Ground-state bootstrap of two planar rotors with nematic coupling

The angles φⱼ have period 2π, and nⱼ = −i ∂/∂φⱼ has no cut-off. H = n₁² + n₂² + V, with
  V = cos φ₁ + 1.5 cos(φ₁ − φ₂) − cos 2φ₂ − 3 cos(2φ₁ − 2φ₂).
Bound the ground energy E₀ on both sides.

Bounds, including derived ones, are rounded outwards (lower ones down, upper ones up). Gaps and growth factors come from the printed numbers.

The ground state is invariant under (φ₁, φ₂) → (−φ₁, −φ₂). For an angle θ, write i[H, θ] = 2κm with [θ, m] = i, and V′ = i[m, V]. The stationarity of m sin tθ is the recursion 2κt⟨m cos tθ m⟩ = ⟨V′ sin tθ⟩ − ½κt³⟨cos tθ⟩. For instance, at t = 1:
  θ = 2φ₁ − 2φ₂: κ = 8, m = 0.25n₁ − 0.25n₂, V′ = −0.25 sin φ₁ − 0.75 sin(φ₁ − φ₂) − 0.5 sin 2φ₂ + 3 sin(2φ₁ − 2φ₂)
    ⟨m cos θ m⟩ = (12 + 2⟨cos 2φ₁⟩ − 3⟨cos(φ₁ − φ₂)⟩ − ⟨cos(φ₁ − 2φ₂)⟩ − 32⟨cos(2φ₁ − 2φ₂)⟩ + ⟨cos(3φ₁ − 2φ₂)⟩ + 3⟨cos(3φ₁ − 3φ₂)⟩ − 2⟨cos(2φ₁ − 4φ₂)⟩ − 12⟨cos(4φ₁ − 4φ₂)⟩)/128
  θ = φ₁: κ = 1, m = n₁, V′ = −sin φ₁ − 1.5 sin(φ₁ − φ₂) + 6 sin(2φ₁ − 2φ₂)
    ⟨m cos θ m⟩ = −0.25 − 0.25⟨cos φ₁⟩ − 0.375⟨cos φ₂⟩ + 0.25⟨cos 2φ₁⟩ + 0.375⟨cos(2φ₁ − φ₂)⟩ + 1.5⟨cos(φ₁ − 2φ₂)⟩ − 1.5⟨cos(3φ₁ − 2φ₂)⟩
  θ = φ₁ − φ₂: κ = 2, m = 0.5n₁ − 0.5n₂, V′ = −0.5 sin φ₁ − 1.5 sin(φ₁ − φ₂) − sin 2φ₂ + 6 sin(2φ₁ − 2φ₂)
    ⟨m cos θ m⟩ = (−3 − ⟨cos φ₂⟩ + 2⟨cos(φ₁ + φ₂)⟩ + 8⟨cos(φ₁ − φ₂)⟩ + ⟨cos(2φ₁ − φ₂)⟩ + 3⟨cos(2φ₁ − 2φ₂)⟩ − 2⟨cos(φ₁ − 3φ₂)⟩ − 12⟨cos(3φ₁ − 3φ₂)⟩)/16

For a real periodic F, H is the local energy ε = (H exp F)/exp F plus a positive form in the operators ∂ⱼ − ∂ⱼF. Take
  F = −0.66 cos φ₁ − 0.76 cos(φ₁ − φ₂) + 0.21 cos 2φ₂ + 0.12 cos(2φ₁ − 2φ₂)
  ∂₁F = 0.66 sin φ₁ + 0.76 sin(φ₁ − φ₂) − 0.24 sin(2φ₁ − 2φ₂)
  ∂₂F = −0.76 sin(φ₁ − φ₂) − 0.42 sin 2φ₂ + 0.24 sin(2φ₁ − 2φ₂)
  ε = −0.9412 + 0.34 cos φ₁ − 0.5016 cos φ₂ + 0.117 cos 2φ₁ + 0.3192 cos(φ₁ + φ₂) + 0.3448 cos(φ₁ − φ₂) − 0.16 cos 2φ₂ + 0.5016 cos(2φ₁ − φ₂) + 0.1584 cos(φ₁ − 2φ₂) − 1.4624 cos(2φ₁ − 2φ₂) − 0.3192 cos(φ₁ − 3φ₂) + 0.0882 cos 4φ₂ − 0.1584 cos(3φ₁ − 2φ₂) − 0.3648 cos(3φ₁ − 3φ₂) + 0.1008 cos(2φ₁ − 4φ₂) + 0.0576 cos(4φ₁ − 4φ₂)
A sum of squares proves ε ≥ −2.72, so E₀ ≥ −2.72. With more harmonics,
  F = −0.92 cos φ₁ + 0.49 cos φ₂ − 0.68 cos(φ₁ − φ₂) + 0.11 cos 2φ₂ − 0.06 cos(2φ₁ − φ₂) + 0.16 cos(2φ₁ − 2φ₂)
  ε = −1.14125 + 0.2908 cos φ₁ − 0.1858 cos φ₂ + 0.3822 cos 2φ₁ + 0.1496 cos(φ₁ + φ₂) + 0.4648 cos(φ₁ − φ₂) − 0.43995 cos 2φ₂ + 0.0132 cos(2φ₁ + φ₂) + 0.1688 cos(2φ₁ − φ₂) − 0.0388 cos(φ₁ − 2φ₂) + 0.1078 cos 3φ₂ + 0.1104 cos(3φ₁ − φ₂) − 1.287 cos(2φ₁ − 2φ₂) − 0.1496 cos(φ₁ − 3φ₂) + 0.0242 cos 4φ₂ − 0.172 cos(3φ₁ − 2φ₂) + 0.1436 cos(2φ₁ − 3φ₂) + 0.009 cos(4φ₁ − 2φ₂) − 0.4352 cos(3φ₁ − 3φ₂) + 0.0704 cos(2φ₁ − 4φ₂) − 0.0576 cos(4φ₁ − 3φ₂) + 0.1024 cos(4φ₁ − 4φ₂)
Now ε ≥ −2.58, so E₀ ≥ −2.58.

At level L, an operator O combines products of up to L of V's exponentials, and of up to L − 1 with one nⱼ. Every state has ⟨O†O⟩ ≥ 0, and the ground state is stationary and has ⟨O†[H, O]⟩ ≥ 0 too. The least and greatest ⟨H⟩ that they allow bound E₀, by exactly checked semidefinite duals. The gap is from the lower bound to the best trial energy, relative to the energy gained from V, −E₀ ≈ 2.24.

L | operators | lower, from ⟨O†O⟩ alone | lower | upper | gap | seconds
1 | 11 | −2.61 | −2.49 | none | 0.11 | 0.08
2 | 51 | −2.2437 | −2.24223 | 0.90 | 3.9×10⁻⁴ | 1

Trial states give E₀ ≤ −1.79 (a product state) and E₀ ≤ −2.24135 (all |nⱼ| ≤ 15). With constraints left out at level 2:

restriction | lower | distance from the best trial energy grows by
no exponential multiplies an nⱼ | −2.2500 | ×9.8
only multiples of one term's angle | −2.2514 | ×11
no new operator uses φ₁ | −2.256 | ×17
no new operator uses φ₁ − φ₂ | −2.272 | ×35
no new operator uses 2φ₂ | −2.2446 | ×3.7

The constraints bound other means too. The last two columns are uncertified.

mean of | certified at level 2, with ⟨H⟩ ≤ the trial energy | an optimum of ⟨O†O⟩ ≥ 0 at level 1 | product state
cos(2φ₁ − 2φ₂) | [0.4813, 0.4843] | 0.54 | 0.33
cos(φ₁ − φ₂) | [−0.8205, −0.8126] | −0.68 | −0.75
cos 2φ₂ | [0.4546, 0.4614] | 0.48 | 0.59
cos φ₁ | [−0.8023, −0.7935] | −0.81 | −0.86
n₁² | [0.809, 0.821] | 0.67 | 0.85
n₁n₂ | [−0.4657, −0.4572] | −0.34 | 0 within 10⁻⁴
n₂² | [0.864, 0.885] | 0.66 | 0.94

O = −sin φ₁ + 0.5 sin(φ₁ − φ₂) + 0.1 sin(2φ₁ − 2φ₂) has zero mean, ⟨O[H, O]⟩ ≤ 0.418 and ⟨O²⟩ ≥ 0.221, so E₁ − E₀ ≤ 1.892 (diagonalization gives 1.483). Second-order perturbation theory gives −1.750, which is provably too high. The harmonic approximation min V + ½Σω, with min V ≈ −6.5 and ω ≈ 2.20, 7.69, gives −1.555, which is provably too high.